Extinction rate of a population with one-way infection, death by crowding and triplet annihilation

Each site of an infinite chain is empty (0) or holds a particle (1). Strings of adjacent sites change as follows:
1 → 0 at rate 1
10 → 11 at rate 0.5
111 → 101 at rate 0.25
111 → 000 at rate 1.5
Bound the gap α above the empty state: the supremum of the rates at which the mean particle number decays exponentially from every finite start.

Bounds are rounded outwards (lower ones down, upper ones up). Percentages come from the printed bounds.

Let [w] count the occurrences of a pattern w, with * for any site, and let a prime denote the expected rate of change. Empty sites can be eliminated, as in [10] = [1] − [11]. Then
[1]′ = −0.5[1] − 0.5[11] − 4.75[111]
[11]′ = 0.5[1] − 2.5[11] + 0.5[1*1] − 4[111] − 3[1111]
[1*1]′ = 0.5[11] − 2[1*1] − 2[111] + 0.5[1**1] − 0.5[11*1] − 3.5[1111] − 1.5[1*111] − 1.5[111*1]
[111]′ = 0.5[11] + 0.5[1*1] − 5.75[111] + 0.5[1*11] − 4[1111] − 3[11111]

Lower bounds. These equations need not close. It is enough to find a combination F, at least a multiple of the particle number, with F′ ≤ −γF in every finite configuration; then α ≥ γ.
- F = [1] has F′ = −0.5[1] − 0.5[11] − 4.75[111]. On the configurations 1, 11, 101, 111, 1001, 1011, 1101, 1111, −F′/F is 0.50, 0.75, 0.50, 2.42, 0.50, 0.67, 0.67, 3.25. In general −F′ − 0.5F = 0.5[11] + 4.75[111] ≥ 0, so α ≥ 0.5.
- F = 15[1] − 4[11] = 11[1] + 4[01] has F′ = −9.5[1] + 2.5[11] − 2[1*1] − 55.25[111] + 12[1111]. On the configurations 1, 11, 101, 111, 1001, 1011, 1101, 1111, −F′/F is 0.63, 0.63, 0.70, 2.18, 0.63, 0.68, 0.68, 2.77. In general −F′ − 0.63F = 0.05[1] + 0.02[11] + 2[101] + 45.25[111] + 12[0111] ≥ 0, so α ≥ 0.63.
- F = 15[1] − 5[11] − 2[1*1] − [111] = 7[1] + 6[01] + 2[001] + 3[011] has F′ = −10[1] + 3.5[11] + [1*1] − 41.5[111] − [1**1] − 0.5[1*11] + [11*1] + 26[1111] + 3[1*111] + 3[111*1] + 3[11111]. On the configurations 1, 11, 101, 111, 1001, 1011, 1101, 1111, −F′/F is 0.67, 0.66, 0.68, 1.98, 0.70, 0.71, 0.67, 2.18. In general −F′ − 0.66F = 0.42[101] + 7.88[111] + 0.1[0010] + 28.5[0111] + [1001] + 1.4[1011] + 3[00111] + 9[01111] + 3[11100] ≥ 0, so α ≥ 0.66.

Upper bounds. Ending the process once its particles span more than 3 sites only speeds the decay. The shapes 1, 11, 101, 111 then have the generator G = [[−1.5,0.5,0,0], [2,−2.5,0,0.5], [2,0,−3,0.5], [0,2,1.25,−5.25]]. The vector f = (14, 20, 15, 13) has −Gf = (11, 15.5, 10.5, 9.5) ≤ 0.786f, so α ≤ 0.786. Widths 2, 4, 6, 9, 12 with f optimized give 0.882, 0.7530, 0.74425, 0.743520, 0.743504 (the last in 4 s).

An F with F′ ≥ −γF likewise gives α ≤ γ. Linear programs over the patterns up to each length, verified in integers, give:
length | α ≥ | α ≤ | seconds
1 | 0.500 | 5.75 | 0.2
2 | 0.633 | 1.35 | 0.2
3 | 0.670 | 1.03 | 0.2
4 | 0.7397 | 0.780 | 0.2
5 | 0.74320 | 0.7524 | 0.3
6 | 0.743460 | 0.7457 | 0.7
8 | 0.743490 | 0.74366 | 15

So 0.743490 ≤ α ≤ 0.743504, a width of 0.0019% of the upper bound. Counts of single sites reach 67% of the upper bound.